Testing six moments of four fermion modes

The c are fermion operators, and n = c†c. Does any state have these means?
  (a) ⟨n₁n₂⟩ = 0.5, ⟨n₂n₃⟩ = 0.26, ⟨n₃n₄⟩ = 0.14, ⟨n₂c†₁c₃⟩ = 0.3, ⟨n₃c†₂c₄⟩ = −0.12, ⟨c†₁c†₂c₄c₃⟩ = 0.1
  (b) ⟨n₁n₂⟩ = 0.4, ⟨n₂n₃⟩ = 0.4, ⟨n₃n₄⟩ = 0.1, ⟨n₂c†₁c₃⟩ = −0.4, ⟨n₃c†₂c₄⟩ = −0.2, ⟨c†₁c†₂c₄c₃⟩ = 0.2
  (c) ⟨n₁n₂⟩ = 0.9, ⟨n₂n₃⟩ = 0.9, ⟨n₃n₄⟩ = 0.2, ⟨n₂c†₁c₃⟩ = −0.3, ⟨n₃c†₂c₄⟩ = 0.4, ⟨c†₁c†₂c₄c₃⟩ = −0.4
  (d) ⟨n₁n₂⟩ = 0.6, ⟨n₂n₃⟩ = 0.4, ⟨n₃n₄⟩ = 0.1, ⟨n₂c†₁c₃⟩ = 0.2, ⟨n₃c†₂c₄⟩ = −0.2, ⟨c†₁c†₂c₄c₃⟩ = −0.2

(a) For A = x₁·c₂c₁ + x₂·c₃c₂ + x₃·c₄c₃ with real x, every state has ⟨A†A⟩ = xᵀMx ≥ 0 (the D condition). Here Mᵢⱼ is the real part of ⟨Oᵢ†Oⱼ⟩, for the operators O in A. The given means are real, so the adjoint of each operator has the same mean:
  M₁₁ = ⟨n₁n₂⟩; M₁₂ = −⟨n₂c†₁c₃⟩; M₁₃ = ⟨c†₁c†₂c₄c₃⟩
  M₂₂ = ⟨n₂n₃⟩; M₂₃ = −⟨n₃c†₂c₄⟩
  M₃₃ = ⟨n₃n₄⟩
With the given numbers, M = [[0.5, −0.3, 0.1], [−0.3, 0.26, 0.12], [0.1, 0.12, 0.14]]. No principal 2 × 2 minor is negative. Completing squares,
  50xᵀMx = (5x₁ − 3x₂ + x₃)² + (3/2)(3x₂ + 2x₃)² − (19/2)x₂².

The squared forms are independent, so a negative coefficient makes xᵀMx negative for some x, and no state has these means. For example, A = c₂c₁ + c₃c₂ − c₄c₃ demands ⟨n₁n₂⟩ + ⟨n₂n₃⟩ + ⟨n₃n₄⟩ − 2⟨n₂c†₁c₃⟩ + 2⟨n₃c†₂c₄⟩ − 2⟨c†₁c†₂c₄c₃⟩ ≥ 0, but 0.5 + 0.26 + 0.14 − 2·0.3 + 2·(−0.12) − 2·0.1 = −0.14.

(b) With the given numbers, M = [[0.4, 0.4, 0.2], [0.4, 0.4, 0.2], [0.2, 0.2, 0.1]]. Completing squares,
  10xᵀMx = (2x₁ + 2x₂ + x₃)².

No square has a negative coefficient, which proves nothing by itself. But the means are those of 2|1100⟩ − |1010⟩ + 2|0110⟩ + |0011⟩ (created in the order of the modes), of squared norm 10.

(c) With the given numbers, M = [[0.9, 0.3, −0.4], [0.3, 0.9, −0.4], [−0.4, −0.4, 0.2]]. Completing squares,
  10xᵀMx = 2(−2x₁ − 2x₂ + x₃)² + (x₁ − 5x₂)² − 24x₂².

No state has these means: A = c₂c₁ + c₃c₂ + 3c₄c₃ demands ⟨n₁n₂⟩ + ⟨n₂n₃⟩ + 9⟨n₃n₄⟩ − 2⟨n₂c†₁c₃⟩ − 6⟨n₃c†₂c₄⟩ + 6⟨c†₁c†₂c₄c₃⟩ ≥ 0, but 0.9 + 0.9 + 9·0.2 − 2·(−0.3) − 6·0.4 + 6·(−0.4) = −0.6.

(d) With the given numbers, M = [[0.6, −0.2, −0.2], [−0.2, 0.4, 0.2], [−0.2, 0.2, 0.1]]. Completing squares,
  10xᵀMx = (−2x₁ + 2x₂ + x₃)² + 2(x₁ + x₂)² − 2x₂².

No state has these means: A = c₂c₁ − c₃c₂ + 3c₄c₃ demands ⟨n₁n₂⟩ + ⟨n₂n₃⟩ + 9⟨n₃n₄⟩ + 2⟨n₂c†₁c₃⟩ + 6⟨n₃c†₂c₄⟩ + 6⟨c†₁c†₂c₄c₃⟩ ≥ 0, but 0.6 + 0.4 + 9·0.1 + 2·0.2 + 6·(−0.2) + 6·(−0.2) = −0.1.